Is there a gap in a chain of 3 species with biased exchange?

Each site of an infinite chain has the states |0⟩, |1⟩, |2⟩, and H = Σhᵢ, where hᵢ acts on 2 consecutive sites as P₁ + P₂ + (1/2)P₃, with orthogonal projectors on
P₁: |01⟩ − 3|10⟩
P₂: |02⟩ − 3|20⟩
P₃: |11⟩
Bound Δ, the infimum of the positive spectrum over all finite defects and domain walls between zero-energy states.

All bounds are rounded outwards (lower ones down, upper ones up). The percentage width comes from the printed bounds.

The moves conserve the counts N(1) and N(2). Up to period 3, the repeating patterns on which no term acts are 0, 2, 12 and 122.

Upper bounds. H maps a finite defect in such patterns only to other shapes and positions of it, and any positive level among these is at least Δ (z is the Bloch phase per step, tried at ±1). A search of hundreds of defects for low levels gave these examples:
- …000 1 000… only hops, in steps of 1. On it 10H = 10 − 3z − 3z⁻¹. At z = 1 this is 2/5.
- …000 1 1212… reaches more than 1000 shapes. Keeping 3, 10, 40, 200, 1000 of them, always adding the narrowest neighbour (widths up to 3, 5, 7, 9, 11), and minimizing ⟨H²⟩/⟨H⟩, which ignores zero modes, gives Δ ≤ 0.488, 0.396, 0.3789, 0.3761, 0.37533.

On 3 sites, h₁+h₂ splits the strings on which it acts into connected classes:
001 010 100 (and 4 more with this spectrum): [[1,−3,0], [−3,10,−3], [0,−3,9]]/10, eigenvalues 0, 7/10, 13/10
011 101 110: [[6,−3,0], [−3,10,−3], [0,−3,14]]/10, characteristic polynomial (x − 1)(50x² − 100x + 33), eigenvalues (10 − √34)/10, 1, (10 + √34)/10
111: 1
112 (and 1 more with this spectrum): 1/2

A short certificate, checked exactly, is M = {h₁,h₂} + ΣᵢΣ_P aᵢ(P) g(P) Pᵢ ≥ 0, where h = Σg(P) P:
projector | g | a₁, a₂ | g − Σa
P₁, P₂ | 1 | 2/5, 9/40 | 3/8
P₃ | 1/2 | 0, 1/8 | 3/8
The anticommutators have total weight 1 at distance 1, as in H², and farther terms commute and have products ≥ 0. So the translates of M add up to at most H² − (3/8)H, and Δ ≥ 3/8. On each class of connected states on which a term acts, M is
001 010 100 (and 4 more with this spectrum): [[9,−39,36], [−39,169,−156], [36,−156,144]]/400, eigenvalues 0 (×2), 161/200
011 101 110: [[81,−120,36], [−120,225,−195], [36,−195,441]]/400, characteristic polynomial x(3200x² − 5976x + 1989), eigenvalues 0, 0.433, 1.43
111: 9/16
112: 0
211: 1/16

Lower bounds. Let εₘ be the least nonzero level of m consecutive terms with open ends. Terms more than 1 apart commute, so their products are ≥ 0, and ‖h‖ ≤ 1. Squaring the block and adding its translates, as Knabe did, then gives Δ ≥ (mεₘ − 1)/(m − 1). Gosset and Mozgunov's weights j(m + 1 − j) on the terms give (ε₇ − 1/12) at m = 7. More flexibly, a semidefinite program makes Σᵢⱼhᵢhⱼ/(m − |i − j|) − γΣhᵢ/m + Y⊗1 − 1⊗Y ≥ 0 on the block, where Y acts on the excited states of m − 1 terms, within each class of strings that they connect. Over all translates Y cancels and only distant products are missing, so H² ≥ γH and Δ ≥ γ.
m | largest matrix | εₘ ≥ | in the class of | Knabe | Gosset–Mozgunov | unknowns in Y | γ | seconds
2 | 3 | 0.4169 | 011 | none | none | 3 | 0.37499 | 0.04
3 | 6 | 0.3925 | 0011 | 0.0887 | 0.128 | 24 | 0.37499 | 0.1
4 | 10 | 0.3832 | 00011 | 0.1776 | 0.218 | 146 | 0.37499 | 0.3
5 | 20 | 0.3791 | 000011 | 0.223 | 0.258 | 819 | 0.37499 | 1
6 | 35 | 0.3771 | 0000011 | 0.252 | 0.279 | – | not run | 0.2
7 | 70 | 0.3761 | 00000011 | 0.272 | 0.292 | – | not run | 0.4

What mattered at m = 5. Each version of that inequality is limited by a worst block state (uncertified), whose products at distance 0, 1, … add up to about the best γ, in units of its energy. With Y = 0 it has 3, 11, 19, 26, 41% of its energy on successive terms, whereas Y forces equal shares.
version | % of its energy in the leading parts of h | products by distance | γ
Y = 0 | P₁: 55, P₃: 45 | 0.774, −0.480, ≈0, ≈0, ≈0 | 0.294
no products beyond distance 1 | P₃: 58, P₁: 42 | 0.708, −0.333 | 0.37499
full | P₃: 58, P₁: 42 | 0.708, −0.333, ≈0, ≈0, ≈0 | 0.37499

So 3/8 ≤ Δ ≤ 0.37533, a width of 0.088% of the upper bound.